Quantum Max Cut on a graph with 11 vertices and 20 edges, with weights

On 11 qubits, hᵢⱼ = (1 − SWAPᵢⱼ)/2 projects on a singlet. Bound the top eigenvalue λ of Σ w hᵢⱼ over the 20 edges:
w = 3 on 6–8, 10–11
w = 2 on 1–2, 2–5, 2–10, 3–4, 4–5, 4–8, 7–8, 9–10
w = 1 on 1–4, 1–9, 2–3, 3–7, 5–6, 5–11, 6–7, 7–10, 8–9, 9–11

Bounds are rounded outwards (lower ones down, upper ones up). Percentages come from the printed bounds, and the share of λ that the matching achieves is rounded down.

Any state's score bounds λ from below. A maximum cut, {1,3,5,8,10} | {2,4,6,7,9,11}, misses 6–7, 9–11, and scores 30/2 as a product state. Singlets on the matching 1–9, 2–5, 3–4, 6–8, 10–11 leave 1/4 on the other edges, and score 11 + 21/4 = 16.25.

From above, a star of d edges has Σh ≤ (d+1)/2, so the positive parts of 2⟨h⟩ − 1 form a fractional matching. Its dual, yᵢ + yⱼ ≥ w with y = 2 on {8,10} and 1 on {1…6,11} (0 elsewhere), gives λ ≤ (32 + 11)/2 = 21.5.

Squares of Hermitian operators are nonnegative, and expand by h² = h and {hᵢⱼ, hᵢₖ} = (hᵢⱼ + hᵢₖ − hⱼₖ)/2. Images are under (1 3)(2 4)(6 11)(7 9)(8 10).
  (2 − (h₁,₂ + h₁,₄ + h₁,₉))² = 4 − 2(h₁,₂ + h₁,₄ + h₁,₉) − 0.5(h₂,₄ + h₂,₉ + h₄,₉), weight 4, 2 images
  (5 − 3(h₁,₂ + h₁,₉) − h₁,₄)² = 25 − 15(h₁,₂ + h₁,₉) − 6h₁,₄ − 1.5(h₂,₄ + h₄,₉) − 4.5h₂,₉, weight 6, 2 images
  (4 − 2(h₁,₂ + h₂,₅) − (h₂,₃ + h₂,₁₀))² = 16 − 8(h₁,₂ + h₂,₅) − 4.5(h₂,₃ + h₂,₁₀) − (h₁,₃ + h₁,₁₀ + h₃,₅ + h₅,₁₀) − 2h₁,₅ − 0.5h₃,₁₀, weight 12, 2 images
  (5 − 2(h₂,₅ + h₄,₅ + h₅,₆ + h₅,₁₁))² = 25 − 10(h₂,₅ + h₄,₅ + h₅,₆ + h₅,₁₁) − 2(h₂,₄ + h₂,₆ + h₂,₁₁ + h₄,₆ + h₄,₁₁ + h₆,₁₁), weight 10
  (9 − 3(h₂,₁₀ + h₉,₁₀) − 2h₇,₁₀ − 6h₁₀,₁₁)² = 81 − 28.5(h₂,₁₀ + h₉,₁₀) − 20h₇,₁₀ − 48h₁₀,₁₁ − 3(h₂,₇ + h₇,₉) − 4.5h₂,₉ − 9(h₂,₁₁ + h₉,₁₁) − 6h₇,₁₁, weight 5, 2 images
  (3 − 2(h₆,₇ + h₆,₈ + h₇,₈))² = 9 − 6(h₆,₇ + h₆,₈ + h₇,₈), weight 9, 2 images
The weighted sum is ≥ 0, with constant 2×4×4 + 2×6×25 + 2×12×16 + 10×25 + 2×5×81 + 2×9×9 = 1938. Dropping non-edges, each coefficient of −h should reach 98w:
  1–2, 3–4: 4×2 + 6×15 + 12×8 = 194, short by 2 each
  1–4, 2–3: 4×2 + 6×6 + 12×4.5 = 98
  1–9, 3–7: 4×2 + 6×15 = 98
  2–5, 4–5: 12×8 + 10×10 = 196
  2–10, 4–8: 12×4.5 + 5×28.5 = 196.5
  5–6, 5–11: 10×10 = 100
  6–7, 9–11: 5×9 + 9×6 = 99
  6–8, 10–11: 5×48 + 9×6 = 294
  7–8, 9–10: 5×28.5 + 9×6 = 196.5
  7–10, 8–9: 5×20 = 100
Since h ≤ 1, λ ≤ (1938 + 4)/98 < 19.8164.

Diagonalization certifies 18.9731 ≤ λ ≤ 18.9732. Measured from the lower end, the stars are 13% off and these squares 4.4%. At level k of a hierarchy, a semidefinite program finds the best sum of squares of degree-k polynomials in Paulis or swaps:
  Pauli level 1 (30 moments): λ ≤ 29.0001, 53% off
  swap level 1 (540 moments, 0.2 s): λ ≤ 19.1254, 0.80% off
  Pauli level 2 (540 moments, 0.4 s): λ ≤ 19.0448, 0.38% off

Uncertified ⟨h⟩ at swap level 1 (in brackets, the top eigenstate), for one edge of each symmetry class: 0.71 (0.69) on 1–2, 0.52 (0.52) on 1–4, 0.68 (0.67) on 1–9, 0.64 (0.64) on 2–5, 0.52 (0.52) on 2–10, 0.56 (0.54) on 5–6, 0.07 (0.04) on 6–7, 0.80 (0.81) on 6–8, 0.56 (0.56) on 7–8, 0.47 (0.46) on 7–10. The relaxation puts 17.503 on the 55 pairs within {1…11}, where a total spin ≥ 1/2 allows (11 − 1)(11 + 3)/8 = 17.5. That constraint alone gains almost nothing.

Total spin 11/2 scores 0. For each lower total spin S, the top eigenvalue, and its bound from swap level 1 with ⟨hS²⟩ = S(S+1)⟨h⟩ imposed:
  S = 9/2, irrep [10,1], dimension 11 − 1 = 10: 6.126; bound 6.131
  S = 7/2, irrep [9,2], dimension 55 − 11 = 44: 11.570; bound 11.758
  S = 5/2, irrep [8,3], dimension 165 − 55 = 110: 15.336; bound 15.717
  S = 3/2, irrep [7,4], dimension 330 − 165 = 165: 17.767; bound 18.036
  S = 1/2, irrep [6,5], dimension 462 − 330 = 132: 18.973; bound 19.125
Only S = 1/2 has a bound reaching λ.

By the printed squares alone, the matching achieves 16.25/19.8164 ≥ 82.0% of λ.